Rydberg blockade on a 25-site patch of the honeycomb lattice, at detuning Δ = 3

25 atoms sit on a triangular grid of spacing 1 (dots are empty):
 .   1   .   2   3   .   .
   .   4   5   .   6   7
 .   8   .   9  10   .  11
   .  12  13   .  14  15
16  17   .  18  19   .   .
   .  20  21   .  22  23
 .   .   .  24  25   .   .
A radius of 2.3 blockades 101 pairs. No such pair may be doubly excited. In units of half the Rabi frequency, H = −Σ σˣᵢ − Δk on the allowed configurations, where k counts excited atoms and Δ = 3. Bound the lowest energy E₀.

Bounds, including those on Hψ/ψ, ⟨k⟩ and the cliques' levels, are rounded outwards (lower ones down, upper ones up) unless marked ≈. Widths come from the printed bounds.

Keeping the blockade only inside the cliques {1,2}, {3}, {4,5,8,9,12,13}, {6,7,10,11,14,15}, {16,17,20}, {18,19,21,22,24,25}, {23} enlarges the space, which can only lower the energy. Each clique is then a superatom whose drive grows as √size, with lowest level −(3 + √(9 + 4×6))/2 > −4.373, −(3 + √(9 + 4×3))/2 > −3.792, −(3 + √(9 + 4×2))/2 > −3.562 and −(3 + √(9 + 4×1))/2 > −3.303, so E₀ ≥ −3×4.373 − 3.792 − 3.562 − 2×3.303 = −27.079.

Off-diagonal elements are ≤ 0, so E₀ ≥ min Hψ/ψ for any ψ > 0 (Barta). The N(k) configurations with k excitations leave at most F(k) atoms free to be excited. Take ψ = 1.09ᵏ. Then Hψ/ψ (last column) is lowest for an excited set that leaves the most free:
k | N | such a set | its free atoms | F | −k/1.09 − 3k − 1.09F ≥
0 | 1 | {} | {1…25} | 25 | −27.25
1 | 25 | {1} | {3,6,7,9…25} | 20 | −25.72
2 | 199 | {1,16} | {3,6,7,9,10,11,13,14,15,18,19,21…25} | 16 | −25.28
3 | 617 | {1,3,11} | {12,13,16…25} | 12 | −24.84
4 | 718 | {1,3,11,16} | {13,18,19,21…25} | 8 | −24.39
5 | 262 | {1,3,11,13,16} | {22,23,24,25} | 4 | −23.95
6 | 29 | {1,3,11,13,16,23} | {24} | 1 | −24.6
7 | 1 | {1,3,11,13,16,23,24} | {} | 0 | −27.43
So this ψ gives E₀ ≥ −27.43. From above, ψ = 11.6ᵏ weights the rows by N×134.56ᵏ, mostly k = 5 (1.18%), k = 6 (17.52%) and k = 7 (81.28%). The unrounded weights give ⟨k⟩ ≥ 6.800, so E₀ ≤ −(3 + 2/11.6)⟨k⟩ ≤ −21.57.

Now let ψ be any function of k. Barta gives E₀ ≥ −24.63 if every ratio r(k) = ψ(k+1)/ψ(k) has F(k)r(k) ≤ 24.63 − 3k − k/r(k−1). Rounding each down:
  r(0) = 24.63/25 → 0.985
  r(1) = (24.63 − 3 − 1/0.985)/20 → 1.03
  r(2) = (24.63 − 6 − 2/1.03)/16 → 1.043
  r(3) = (24.63 − 9 − 3/1.043)/12 → 1.062
  r(4) = (24.63 − 12 − 4/1.062)/8 → 1.107
  r(5) = (24.63 − 15 − 5/1.107)/4 → 1.278
  r(6) = (24.63 − 18 − 6/1.278)/1 → 1.935
and finally 24.63 − 21 − 7/1.935 ≈ 0.012 ≥ 0. This is a tridiagonal eigenproblem with squared off-diagonals (k+1)F(k) = 25, 40, 48, 48, 40, 24, 7. Rayleigh's upper bound replaces F(k) by its mean (k+1)N(k+1)/N(k), giving 25, 2²×199/25 ≈ 31.8, 3²×617/199 ≈ 27.9, 4²×718/617 ≈ 18.6, 5²×262/718 ≈ 9.12, 6²×29/262 ≈ 3.98, 7²×1/29 ≈ 1.69.

Barta's and Rayleigh's bounds, each optimized separately, with parameters counted after symmetry and widths relative to the 2.1467 that driving provably gains below −21:
  ψ(k), from the two tridiagonal eigenvalues (7 parameters): [−24.6259, −21.5913], 141%
  a factor per excited atom (25 parameters, 0.2 s): [−24.0908, −23.1449], 44%
  × a function of k (31 parameters, 0.3 s): [−23.3185, −23.1455], 8.1%
  × a factor per free atom (55 parameters, 2 s): [−23.1590, −23.1467], 0.57%
  eigenvector (all 1852 configurations): [−23.1468, −23.1467]

With 55 parameters, the ψ found by minimizing ⟨H⟩ has min Hψ/ψ ≈ −26.19, while Barta's best ψ has ⟨H⟩ ≈ −23.1422.

Eigenvectors also give E₀ ≥ −21.5652 at Δ = 2.75 and −24.751 at 3.25. By concavity in Δ, the ground state's ⟨k⟩ lies between 4(23.1467 − 21.5652) = 6.326 and 4(24.751 − 23.1467) = 6.4172. So a measurement finds the one maximum independent set with probability ≥ ⟨k⟩ − 6 ≥ 0.326 (numerically 0.52).